LiB⁷⁺ at a bond length of 8, lowest δ state: a short moment bootstrap, with its complete proof

An electron moves around two fixed nuclei on the z axis: A, of charge 5, at z = −4, and B, of charge 3, at z = 4. The boron nucleus is A, not B. The electron's distances are a from A and b from B. E is the lowest level with angular momentum 2 about the z axis. In atomic units, without the constant Coulomb energy between A and B,
  H = −∇²/2 + V, with V = −5/a − 3/b.
A large variational calculation gives a computed E, which guides the searches but is not used in the proofs. The task is to bound E from both sides without a basis set, by a proof that can be checked by hand.

Use the prolate spheroidal coordinates λ = (a + b)/8 and μ = (a − b)/8, and let p = λ² − μ², so that λ ≥ 1, −1 ≤ μ ≤ 1 and V = μ/(2p) − 2λ/p. The lowest state is unique and has no nodes beyond those that its symmetry forces, so it is χ times a function of λ and μ, where χ = (x + iy)². As ∇²χ = 0, ∇²(χf) = χΔf, where Δf = ∇²f + 2∇χ·∇f/χ. Then
  |∇λ|² = (λ² − 1)/(16p), |∇μ|² = (1 − μ²)/(16p), ∇λ·∇μ = 0, Δλ = 3λ/(8p), Δμ = −3μ/(8p).

Let ψ be the lowest state, ⟨X⟩ the mean of X with weight |ψ|², and g = ∇ ln(ψ/χ). For any function f, ⟨f(H − E)⟩ = 0, which after integrating by parts reads
  ⟨f|g|²/2 + f(V − E) − Δf/4⟩ = 0.
For any vector field Y, integrating by parts gives
  ⟨Y·g + div Y/2⟩ = 0,
where div includes the weight |χ|², so that div(h∇v) = ∇h·∇v + hΔv. Here Y and ∇f must stay bounded near the charges, have no jumps, and grow at most like a power, so that no boundary term is left. The bootstrap keeps a few of these identities, forgets that they come from a wave function, and allows any probability distribution of the configuration and of g that satisfies them. The bound is the lowest energy of any allowed distribution. An identity that this distribution already satisfies can't improve it alone. One that it violates may not either, if other distributions tie with it. To prove a bound, add the identities with multipliers, so that f and Y become sums. Completing the square in g gives
  ⟨f(V − E) − Δf/4 + div Y/2 − |Y|²/(2f)⟩ ≤ 0, provided that f ≥ 0.
So if the function in these brackets is nowhere negative with E₀ in place of E, then (E − E₀)⟨f⟩ ≥ 0, and E ≥ E₀. “Proved” means that this was verified rigorously for all configurations by Bernstein subdivision. Proved bounds are rounded outwards, the window comes from the printed bounds, and its percentage is rounded up. Limits are for ε → 0⁺, and a vanishing probability can still add to a mean that is large there. The distributions are rounded, so they meet even the kept identities only to within about 3% of their terms.

Each round scans a list of 18 simple identities for single additions, taking each f with its matching Y. It also looks for groups, by adding all the identities up to some degree and, if they gain, dropping the least useful in turn. It sets aside additions that gain too little, are numerically doubtful, or would bring more than 6 new identities or 9 in all. Of the rest it keeps the one with the largest estimate of ln(old gap/new gap)/(n + 1), even if another has a better bound. Here n is the number of identities added, and the gap is to the computed E. Any other additions shown are picked afterwards, and only if their bounds are worse and don't nearly tie. The tests on the distributions also come afterwards, and play no part in the choice.

Start with (1) and (2):
  (1) f = 1: ⟨|g|²⟩/2 + ⟨μ/p⟩/2 − 2⟨λ/p⟩ − E = 0.
  (2) Y = ∇λ: ⟨∇λ·g⟩ + 3⟨λ/p⟩/16 = 0.
With f = 1 and Y = 13.4∇λ, E ≥ −5.7 is proved.
The allowed distribution with the lowest energy is about this one (computed), which no wave function has:
  probability 1 at λ = 1/ε + 1, μ = 0 (far away, in the midplane), with g = −13.4∇λ
  probability 8.9ε at λ = 1, μ = ε − 1 (at A), with g = −13.4∇λ

Round 1. Some of the candidate identities, tested on this distribution with E = −5.7:
  (3) Y = μ∇λ: ⟨μ∇λ·g⟩ + 3⟨λμ/p⟩/16 = 0.
    Here the left side is 0 − 0.834 ≈ −0.834.
  (4) f = μ: ⟨μ|g|²⟩/2 + 3⟨μ/p⟩/32 − 2⟨λμ/p⟩ + ⟨μ²/p⟩/2 − E⟨μ⟩ = 0.
    Here the left side is 0 − 0.42 + 8.90 + 2.23 + 0 ≈ 10.71.
  (5) Y = μ∇μ: ⟨μ∇μ·g⟩ + ⟨1/p⟩/32 − 7⟨μ²/p⟩/32 = 0.
    Here the left side is 0 + 0.139 − 0.973 ≈ −0.834.
  (6) Y = λ∇μ: ⟨λ∇μ·g⟩ − 3⟨λμ/p⟩/16 = 0.
    Here the left side is 0 + 0.834 ≈ 0.834.
Adding identities to those kept so far would give (computed):
  (3): no gain (meaning under about 1% of what is left to gain)
  (3) and (4): E ≥ −5.36
  (5): E ≥ −1.86
  (6): E ≥ −3.78
Keep (5). The optimum is near f = 1 and Y = 7.12∇λ − 7.59μ∇μ.
The search goes on, and adds identities in two more rounds. A short proof is then sought for each round in turn, from the last back, and this is the latest round that gives one. The best bound proved along the way, by Bernstein subdivision, is E ≥ −1.7618, with f = 1 − 0.21λ − 0.768μ + 0.06λ² and Y = (5.686 − 5.3μ)∇λ + (4.47 − 0.3λ − 6μ)∇μ.

For a short proof, settle for E₀ = −1.87. Try larger and larger scales for the multipliers, rounding them to whole numbers one at a time and optimizing the rest again. The shortest proof found has f = 5 and Y = 36∇λ − 38μ∇μ. Then
  Δf = 0
  div Y = −(19 − 108λ − 133μ²)/(8p)
  |Y|² = 81(λ² − 1)/p + 361μ²(1 − μ²)/(4p)
  U = f(V − E₀) − Δf/4 + div Y/2 = −0.0125(95 + 260λ − 200μ − 748p − 665μ²)/p
No term of f is negative, so it remains to show that 2fU ≥ |Y|². Multiply by D = 40(λ² − μ²), which is positive:
  2DU = −95 − 260λ + 200μ + 748λ² − 83μ²
  D|Y|² = −3240 + 3240λ² + 3610μ² − 3610μ⁴
  N = D(2fU − |Y|²) = 2765 − 1300λ + 1000μ + 500λ² − 4025μ² + 3610μ⁴
N/(Df²) is lowest near λ = 1.4, μ = −0.8, so try simple squares, including some that are small there, along with factors that can't be negative in any configuration, and choose among them by linear programming:
  N = 21(5 − 8μ²)² + 50(4 − 3λ)² + 495(2 − 3μ²)²/2 + 25(4 + 5μ)² + 50(λ − 1)² + 77μ⁴/2
In the final forms, every term is a product of squares and of factors that are nonnegative in the allowed ranges, so N ≥ 0 everywhere, and E ≥ −1.87.

For an upper bound, try ψ = χP exp(−S), with S = αλ and P a polynomial. With the parameters optimized (computed), a constant polynomial gives −1.230. Add up to three more terms, one at a time, for as long as each closes at least 5% of the gap to the computed E and leaves the working short.
For the first of them, 10 candidates are tried. The best, and a few of those that do clearly worse, would give:
  μ³: −1.433
  μ²: −1.347
  λ²μ²: −1.346
  μ: −1.378
Keep μ³.
The other nine are tried for the next term, and are listed in the same way:
  λ²μ²: −1.632
  μ⁴: −1.713
  λ: −1.433
  λμ²: −1.645
Keep μ⁴.
The other eight are tried for the next term. The best, μ, would give −1.715, which gains too little, so it is not kept.

Take S = 7λ and P = 1 − 35μ³ + 47μ⁴. By the variational principle E ≤ ⟨WP² + |∇P|²/2⟩/⟨P²⟩, where ⟨X⟩ is now the mean of X with weight |χ|² exp(−2S). Here
  W = V + ΔS/2 − |∇S|²/2 = (49 − 22λ + 16μ − 49λ²)/(32p)
  P² = 1 − 70μ³ + 94μ⁴ + 1225μ⁶ − 3290μ⁷ + 2209μ⁸
  |∇P|²/2 = (11025μ⁴ − 39480μ⁵ + 24319μ⁶ + 39480μ⁷ − 35344μ⁸)/(32p)
The volume element times |χ|² is proportional to (1 − μ²)²(λ² − 1)²(λ² − μ²), with μ from −1 to 1 and λ from 1 to ∞. Every integrand is then a polynomial times exp(−kλ), and the integrals Aₙ of λⁿ exp(−kλ) obey Aₙ = A₀ + nAₙ₋₁/k.
With the exact means, ⟨P²⟩ ≈ 40.642 and ⟨WP² + |∇P|²/2⟩ ≈ −69.504, which proves E ≤ −1.710.

Together, −1.87 ≤ E ≤ −1.710, a window of 0.16. The continuum for this symmetry starts at 0, so the state is bound, and the window is at most 9.4% of its binding energy.